The transverse-field Ising model on a gyroelongated triangular pyramid, at Γ = 1

With Pauli matrices on 7 sites, H = C − Γ Σ Xᵢ and C = Σ J ZᵢZⱼ over 15 bonds:
J = 1 on 1–2, 1–3, 1–7, 2–3, 2–7, 3–7
J = −1 on 1–4, 1–5, 2–5, 2–6, 3–4, 3–6, 4–5, 4–6, 5–6
Bound the lowest energy E₀.

Bounds are rounded outwards (lower ones down, upper ones up), and the values g(b) are rounded down before they are summed. Errors come from the printed bounds.

C is least, −9, in 2 configurations, such as {1…6} down, which frustrates 1–2, 1–3, 2–3. So −9 − 7×1 = −16 ≤ E₀ ≤ −9. Give each site half of its bonds' energy, of size at most ½Σ|J|. Xᵢ anticommutes with that, so E₀ ≥ −√(1² + 1.5²) − 3×√(1² + 2²) − 3×√(1² + 2.5²) ≥ −16.589. That ignores frustration. Sharing out only 0.35C, and bounding the rest by C's minimum, E₀ ≥ −0.65×9 − √(1² + 0.525²) − 3×√(1² + 0.7²) − 3×√(1² + 0.875²) ≥ −14.628.

No off-diagonal element is positive, so E₀ ≥ min Hψ/ψ over configurations, for any ψ > 0 (Barta). Take ψ = r^(C/2) with r = 0.72. If flipping site i raises C by 2bᵢ, then Hψ/ψ = Σ g(bᵢ) with g(b) = −b/2 − 0.72ᵇ, which is at least −2.694 at b = 5, −2.269 at 4, −1.874 at 3, −1.519 at 2, −1.22 at 1, −1 at 0, −0.889 at −1, −0.93 at −2, −1.18 at −3, −1.722 at −4, −2.669 at −5. The worst configuration at each value of C:
C | configurations | down spins of the worst | Hψ/ψ
−9 | 2 | {1…6} | 3g(4) + g(3) + 3g(1) ≥ −12.341
−7 | 6 | {1,2,4,5,6} | g(4) + 2g(3) + 2g(2) + g(1) + g(−1) ≥ −11.164
−5 | 6 | {1} | g(4) + 2g(2) + 3g(1) + g(−1) ≥ −9.856
−3 | 26 | {} | 3g(4) + 3g(−1) + g(−3) ≥ −10.654
−1 | 30 | {1,4,5,6} | g(5) + 2g(2) + g(0) + g(−1) + 2g(−3) ≥ −9.981
1 | 18 | {2,3,4,5} | 3g(1) + 2g(0) + g(−1) + g(−4) ≥ −8.271
3 | 26 | {1,2,3} | g(3) + 3g(0) + 3g(−3) ≥ −8.414
5 | 6 | {4} | 2g(2) + g(−1) + 3g(−3) + g(−4) ≥ −9.189
9 | 8 | {4,5,6} | 3g(0) + g(−3) + 3g(−5) ≥ −12.187
So Barta's bound is E₀ ≥ −12.341.

The eigenvector certifies −10.84994 ≤ E₀ ≤ −10.84993. It has mean X ≈ 0.51, and weight ≈ 0.55 on the 2 minima of C. Optimized Barta and Rayleigh bounds, with sizes counted after symmetry, and errors from that upper end relative to the 1.84993 that it gains below −9:
  log ψ ∝ C (1 parameter): −12.329 (80%) and −10.537 (17%)
  a weight per bond (4 parameters): −11.194 (19%) and −10.705 (7.8%)
  + ZᵢZⱼ at distance 2 (6 parameters): −11.024 (9.4%) and −10.819 (1.7%)
  + any function of each bᵢ (12 parameters): −10.886 (1.9%) and −10.8445 (0.29%)
Minimizing ⟨H⟩ subject only to ⟨O†O⟩ ≥ 0 needs no enumeration. It gives −11.192 (18%; 21 moments) with O spanned by 1 and single Paulis, −11.192 (18%; 46 moments) with bond ZZ too and −10.862 (0.65%; 222 moments, 0.3 s) with all bond strings.

The two simple lower bounds at other fields, each retuned, with wC shared out among the sites and the rest bounded by C's minimum:
Γ | w | anticommutation ≥ | r | Barta ≥ | E₀ ≤
0.25 | 0.1 | −10.42 | 0.542 | −9.52 | −9.12
3 | 1 | −25.89 | 0.8617 | −23.64 | −22.20
10 | 1 | −71.63 | 0.9523 | −70.89 | −70.36